A Schur complement for the Ising model in a tilted field on two triangles that share a side

The bonds ⟨ij⟩ are 1–2, 1–3, 2–3, 2–4, 3–4. With Pauli matrices, H = Σ J ZᵢZⱼ − Σ h Xᵢ − Σ b Zᵢ. Enclose the lowest eigenvalue E₀ for
  (a) J = −2; h = 3; b = 2
  (b) J = −1; h = 3 on sites 1, 4 and 2 elsewhere; b = 1
  (c) J = −1; h = 1; b = 3

Bounds, including intermediate ones, are rounded outwards (lower ones down, upper ones up). Percentages come from the rounded numbers as printed.

(a) No off-diagonal element is positive, so by Perron–Frobenius some ground state is nonnegative and has every symmetry. Up to the site permutations (1 4) and (2 3), the amplitudes (with their weights) are ψ₁ on ↑↑↑↑ (1), ψ₂ on ↓↑↑↑ (2), ψ₃ on ↑↓↑↑ (2), ψ₄ on ↓↓↑↑ (4), ψ₅ on ↓↑↑↓ (1), ψ₆ on ↑↓↓↑ (1), ψ₇ on ↓↓↓↑ (2), ψ₈ on ↓↓↑↓ (2), ψ₉ on ↓↓↓↓ (1). The weight w counts the configurations that share an amplitude. H is symmetric for the squared norm Σ wψ², and ⟨H⟩ = Σ wψ(Hψ)/Σ wψ². On the amplitudes, H acts as
  (Hψ)₁ = −18ψ₁ − 6ψ₂ − 6ψ₃
  (Hψ)₂ = −3ψ₁ − 6ψ₂ − 6ψ₄ − 3ψ₅
  (Hψ)₃ = −3ψ₁ − 2ψ₃ − 6ψ₄ − 3ψ₆
  (Hψ)₄ = −3ψ₂ − 3ψ₃ + 2ψ₄ − 3ψ₇ − 3ψ₈
  (Hψ)₅ = −6ψ₂ + 6ψ₅ − 6ψ₈
  (Hψ)₆ = −6ψ₃ + 6ψ₆ − 6ψ₇
  (Hψ)₇ = −6ψ₄ − 3ψ₆ + 2ψ₇ − 3ψ₉
  (Hψ)₈ = −6ψ₄ − 3ψ₅ + 6ψ₈ − 3ψ₉
  (Hψ)₉ = −6ψ₇ − 6ψ₈ − 2ψ₉

Single out ψ₁, which has the lowest diagonal entry. Call its index a, and write Hₐₖ for the coefficient of ψₖ in (Hψ)ₐ. The block Q of the other amplitudes has no positive off-diagonal element. So for any positive vector u, it exceeds the diagonal matrix of the ratios dₖ = (Qu)ₖ/uₖ by a sum of squares. Eliminating those amplitudes then proves H ≥ E, if E is below every dₖ and Σₖ HₐₖHₖₐ/(dₖ − E) ≤ Hₐₐ − E. With u = (1, …, 1) the ratios are −15, −11, −10, −6, −6, −10, −6, −14, and E = −22.21 passes:
  18/(−15 + 22.21) + 18/(−11 + 22.21) ≤ 4.1023 ≤ −18 + 22.21 = 4.21.

With u = (3, 2, 1, 1, 1, 1, 1, 1) the ratios are −9, −13/2, −19, −18, −12, −10, −6, −14, and E = −20.79 passes:
  18/(−9 + 20.79) + 18/(−13/2 + 20.79) ≤ 2.7864 ≤ −18 + 20.79 = 2.79.

For an upper bound, ψ = (28, 7, 5, 2, 2, 1, 1, 1, 0) has Hψ = (−576, −144, −109, −38, −36, −30, −13, −12, −12) and ⟨H⟩ = (−16128 − 2016 − 1090 − 304 − 72 − 30 − 26 − 24)/(784 + 98 + 50 + 16 + 4 + 1 + 2 + 2) = −1790/87 ≤ −20.5747. Second-order perturbation theory, Hₐₐ − Σₖ HₐₖHₖₐ/(Hₖₖ − Hₐₐ), gives −18 − 3/2 − 9/8 = −20.625, within the bounds.

Hence −20.79 ≤ E₀ ≤ −20.5747, a gap of 8.4% of the trial energy's depth below the best unsymmetrized configuration (at −18). Numerically (uncertified) E₀ ≈ −20.6031, so the lower bound has 87% of the slack.

(b) Now
  (Hψ)₁ = −9ψ₁ − 6ψ₂ − 4ψ₃
  (Hψ)₂ = −3ψ₁ − 3ψ₂ − 4ψ₄ − 3ψ₅
  (Hψ)₃ = −2ψ₁ − ψ₃ − 6ψ₄ − 2ψ₆
  (Hψ)₄ = −2ψ₂ − 3ψ₃ + ψ₄ − 2ψ₇ − 3ψ₈
  (Hψ)₅ = −6ψ₂ + 3ψ₅ − 4ψ₈
  (Hψ)₆ = −4ψ₃ + 3ψ₆ − 6ψ₇
  (Hψ)₇ = −4ψ₄ − 3ψ₆ + ψ₇ − 3ψ₉
  (Hψ)₈ = −6ψ₄ − 2ψ₅ + 3ψ₈ − 2ψ₉
  (Hψ)₉ = −6ψ₇ − 4ψ₈ − ψ₉

Single out ψ₁. With u = (1, …, 1) the ratios are −10, −9, −9, −7, −7, −9, −7, −11, and E = −14.48 passes:
  18/(−10 + 14.48) + 8/(−9 + 14.48) ≤ 5.4778 ≤ −9 + 14.48 = 5.48.

With u = (16, 10, 6, 8, 5, 4, 4, 4) the ratios are −6, −28/5, −38/3, −11, −49/5, −47/4, −12, −11, and E = −12.78 passes:
  18/(−6 + 12.78) + 8/(−28/5 + 12.78) ≤ 3.7691 ≤ −9 + 12.78 = 3.78.

For an upper bound, ψ = (25, 11, 7, 4, 5, 3, 2, 2, 2) has Hψ = (−319, −139, −87, −49, −59, −31, −29, −32, −22) and ⟨H⟩ = (−7975 − 3058 − 1218 − 784 − 295 − 93 − 116 − 128 − 44)/(625 + 242 + 98 + 64 + 25 + 9 + 8 + 8 + 4) ≤ −12.6602. Second-order perturbation theory gives −9 − 3 − 1 = −13, provably too low.

Hence −12.78 ≤ E₀ ≤ −12.6602, a gap of 3.3% of the trial energy's depth below the best unsymmetrized configuration (at −9). Numerically E₀ ≈ −12.6713, so the lower bound has 91% of the slack.

(c) Now
  (Hψ)₁ = −17ψ₁ − 2ψ₂ − 2ψ₃
  (Hψ)₂ = −ψ₁ − 7ψ₂ − 2ψ₄ − ψ₅
  (Hψ)₃ = −ψ₁ − 5ψ₃ − 2ψ₄ − ψ₆
  (Hψ)₄ = −ψ₂ − ψ₃ + ψ₄ − ψ₇ − ψ₈
  (Hψ)₅ = −2ψ₂ + 3ψ₅ − 2ψ₈
  (Hψ)₆ = −2ψ₃ + 3ψ₆ − 2ψ₇
  (Hψ)₇ = −2ψ₄ − ψ₆ + 5ψ₇ − ψ₉
  (Hψ)₈ = −2ψ₄ − ψ₅ + 7ψ₈ − ψ₉
  (Hψ)₉ = −2ψ₇ − 2ψ₈ + 7ψ₉

Single out ψ₁. With u = (1, …, 1) the ratios are −10, −8, −3, −1, −1, 1, 3, 3, and E = −17.48 passes:
  2/(−10 + 17.48) + 2/(−8 + 17.48) ≤ 0.4784 ≤ −17 + 17.48 = 0.48.

With u = (4, 3, 1, 1, 1, 1, 1, 1) the ratios are −31/4, −6, −8, −7, −5, 1, 3, 3, and E = −17.39 passes:
  2/(−31/4 + 17.39) + 2/(−6 + 17.39) ≤ 0.3831 ≤ −17 + 17.39 = 0.39.

For an upper bound, ψ = (11, 1, 1, 0, 0, 0, 0, 0, 0) has Hψ = (−191, −18, −16, −2, −2, −2, 0, 0, 0) and ⟨H⟩ = (−2101 − 36 − 32)/(121 + 2 + 2) = −17.352. Second-order perturbation theory gives −17 − 1/5 − 1/6 ≈ −17.367, within the bounds.

Hence −17.39 ≤ E₀ ≤ −17.352, a gap of 11% of the trial energy's depth below the best unsymmetrized configuration (at −17). Numerically E₀ ≈ −17.3651, so the lower bound has 66% of the slack.